Levels of the one-dimensional well sech²(x − 2) + sech²(x + 2), from integrals of the potential

On the whole line, H = −d²/dx² − g v(x), with v = sech²(x − 2) + sech²(x + 2). Write its levels as −κ², with κ₁ > κ₂ > …. Bound κ₁ for g = 0.04, 0.12, 0.29, 0.5, 1 and 2.5, using only integrals of v and its derivatives. Relative errors are in brackets.

Bounds are rounded outwards (lower ones down, upper ones up). Percentages come from the printed numbers.

The Faddeev–Zakharov trace identities say that Σκ = I₁ + m₀, Σκ³ = I₃ − 3m₂, Σκ⁵ = I₅ + 5m₄ and Σκ⁷ = I₇ − 7m₆. The I are the Korteweg–de Vries integrals below, and mₙ = −∫₀^∞ kⁿ ln|t(k)| dk/π, where t is the transmission amplitude. Since |t| ≤ 1, the mₙ are moments of a positive measure, and dropping them gives bounds that alternate in direction.

Here v′ = −2(tanh(x − 2) sech²(x − 2) + tanh(2 + x) sech²(2 + x)) and v″ = 2(−sech²(x − 2) + 3 sech²(x − 2) tanh²(x − 2) − sech²(2 + x) + 3 sech²(2 + x) tanh²(2 + x)). Over the whole line, and enclosed in interval arithmetic,
∫v ≈ 4.000000
∫v² ≈ 2.6989215
∫v³ ≈ 2.1545575
∫v⁴ ≈ 1.846079
∫v′² ≈ 2.046762
∫vv′² ≈ 1.202672
∫v″² ≈ 6.276256

I₁ = (1/4)∫gv ≈ 1.000000g
I₃ = (3/16)∫g²v² ≈ 0.5060478g²
I₅ = (5/32)∫(g³v³ − g²v′²/2) ≈ 0.3366496g³ − 0.1599033g²
I₇ = (35/256)∫(g⁴v⁴ − 2g³vv′² + g²v″²/5) ≈ 0.2523936g⁴ − 0.3288556g³ + 0.1716164g²

For g ≤ 0.29 there is exactly one level: I₁ > 0 requires one, a wall at x = 0 removes at most one, and a validated node count finds none on either side of it. So κ₁ lies above I₁ and I₅^(1/5) (if I₅ > 0), and below I₃^(1/3) and I₇^(1/7). Cauchy–Schwarz does better: m₂² ≤ m₀m₄ raises the lower bound, and m₄² ≤ m₂m₆ lowers the upper one. Errors are measured from the middle of the node count's interval.
- g = 0.04: the four integrals are about 0.0400000, 0.000809676, −0.000234300 and 0.000254186. So κ₁ is above 0.0399 (41%), and below 0.0933 (37%) and 0.307 (351%). Cauchy–Schwarz leaves 0.0412 (39%) to 0.0854 (25%), and node counting gives 0.06806 < κ₁ < 0.06807.
- g = 0.12: the four integrals are about 0.120000, 0.00728709, −0.00172088 and 0.00195535. So κ₁ is above 0.119 (28%), and below 0.194 (17%) and 0.411 (147%). Cauchy–Schwarz leaves 0.128 (23%) to 0.179 (7.7%), and node counting gives 0.1662 < κ₁ < 0.1663.
- g = 0.29: the four integrals are about 0.290000, 0.0425586, −0.00523732 and 0.00819761. So κ₁ is above 0.289 (7.3%), and below 0.350 (12%) and 0.504 (62%). Cauchy–Schwarz leaves 0.3045 (2.4%) to 0.325 (4.2%), and node counting gives 0.31183 < κ₁ < 0.31184.

With any number of levels, κ₁³ ≤ I₃, κ₁⁷ ≤ I₇ and κ₁² ≥ I₅/I₃. If κ₁³ has to exceed I₃/2, then κ₁⁵ + (I₃ − κ₁³)^(5/3) ≥ I₅ is stronger.
- g = 0.5: the four integrals are about 0.500000, 0.126512, 0.00210538 and 0.0175718. So κ₁ is below 0.503 (13%) and 0.562 (26%), and above 0.129 (71%). Node counting gives 0.4449 < κ₁ < 0.4450, and numerically κ ≈ 0.4449 and 0.1992, whose cubes make up 76% of I₃.
- g = 1: the four integrals are about 1.00000, 0.506048, 0.176746 and 0.0951544. So κ₁ is below 0.797 (17%) and 0.715 (4.6%), and above 0.590 (14%). As I₁ exceeds the best upper bound, there are at least two levels. Node counting gives 0.6834 < κ₁ < 0.6835, and numerically κ ≈ 0.6835 and 0.5317, whose cubes make up 93% of I₃.
- g = 2.5: the four integrals are about 2.50000, 3.16280, 4.26075 and 5.79336. So κ₁ is below 1.47 (24%) and 1.286 (8.2%), and above 1.160 (2.4%). As I₁ exceeds the best upper bound, there are at least two levels. Node counting gives 1.1883 < κ₁ < 1.1884, and numerically κ ≈ 1.1883, 1.1361 and 0.24488, whose cubes make up 99.9% of I₃.

Where the rounded working above lands on a short decimal, the bound is taken one unit further out, to allow for the digits not shown.